Relaxation rate of a birth–death process with mate-limited reproduction

A count n = 0, 1, 2, … rises by one at rate b(n) = 3 + n²/(n + 6) (inflow + mate-limited reproduction) and falls by one at rate d(n) = 0.5 min(n, 3) + 2 max(n − 3, 0) (service + impatience). Bound the generator's gap Δ, with no cut-off on n.

Bounds are rounded outwards (lower ones down, upper ones up), and the constant B in Hardy's inequality is rounded up. Percentages come from the printed bounds.

For any observable f, the differences f(n+1) − f(n) decay under a tridiagonal matrix whose row n is −d(n), a(n) = b(n) + d(n+1), −b(n+1). Constants drop out, so its lowest level is Δ. A positive trial vector with successive ratios v(n) gives Chen's Barta-type bound Δ ≥ inf κ(n), κ = a(n) − d(n)/v(n−1) − b(n+1)v(n).
With v = 1, κ = (n² + 13n + 78)/[(n + 6)(n + 7)] for n ≥ 3, and runs 5/14, 1/7, 0, 1.4, 73/55, 14/11, …. Its least value is at n = 2, and gives no bound.

From π(n+1)/π(n) = b(n)/d(n+1), the equilibrium π runs 0.0043, 0.026, 0.080, 0.188, 0.214, 0.179, 0.126, 0.080, 0.047, 0.026, 0.014, 0.0075, 0.0039, …, with median 4. Hardy's inequality gives Δ ≥ 1/(4B), where B is the largest product of a tail's probability and the resistance Σ1/(πb) between it and the median. From the unrounded π, the largest on each side are 0.110 × 4.89 for n ≤ 2 and 0.309 × 2.07 for n ≥ 6. So Δ ≥ 1/(4 × 0.64) ≥ 0.390.

To force κ ≥ x, take p(n) = b(n+1)v(n) from the pivots p(n) = a(n) − x − b(n)d(n)/p(n−1):
n | b | d | a | p at x = 1.09, rounded down | at 1.1, up
0 | 3 | 0 | 3.5 | 2.41 | 2.4
1 | 22/7 | 0.5 | 29/7 | 2.4 | 2.389
2 | 3.5 | 1 | 5 | 2.451 | 2.435
3 | 4 | 1.5 | 7.5 | 3.962 | 3.936
4 | 4.6 | 3.5 | 10.1 | 4.946 | 4.91
5 | 58/11 | 5.5 | 281/22 | 5.819 | 5.767
6 | 6 | 7.5 | 15.5 | 6.676 | 6.597
7 | 88/13 | 9.5 | 475/26 | 7.546 | 7.422
8 | 53/7 | 11.5 | 295/14 | 8.442 | 8.24
9 | 8.4 | 13.5 | 23.9 | 9.377 | 9.038
10 | 9.25 | 15.5 | 26.75 | 10.36 | 9.787
11 | 172/17 | 17.5 | 1007/34 | 11.43 | 10.43
12 | 11 | 19.5 | 32.5 | 12.64 | 10.84
13 | 226/19 | 21.5 | 1345/38 | 14.07 | 10.71
14 | 12.8 | 23.5 | 38.3 | 15.83 | 9.115
15 | 96/7 | 25.5 | 577/14 | 18.03 | 1.748
16 | 161/11 | 27.5 | 971/22 | – | −187.2
As p(15) ≥ (6/5)b(16), continue with v = 6/5. Then κ(16 + j) − 1.09 ≥ (10j³ + 577j² + 10235j + 55082)/[75(j + 22)(j + 23)] ≥ 0, so Δ ≥ 1.09. The pivot −187.2 shows that a finite block has a level at or below 1.1, so Δ ≤ 1.1.

The same two tests, with x optimized:
pivots kept | tail v | Δ ≥ | Δ ≤ | width over the best upper bound | seconds
4 | 1 | 0.825 | 1.72 | 82% | 0.07
8 | 51/50 | 1.076 | 1.28 | 19% | 0.07
12 | 51/50 | 1.0928 | 1.132 | 3.6% | 0.07
15 | 51/50 | 1.09448 | 1.1034 | 0.81% | 0.07
19 | 51/50 | 1.09484 | 1.09582 | 0.090% | 0.08
23 | 51/50 | 1.09487 | 1.09497 | 0.0091% | 0.08
27 | 51/50 | 1.09487 | 1.09489 | 0.0018% | 0.09

So 1.09487 ≤ Δ ≤ 1.09489, a width of 0.0018% of the upper bound. Hardy reaches 36% of that bound. The test function n has ⟨b⟩/Var n ≈ 5.23/4.58, about 1.04 times that bound (uncertified).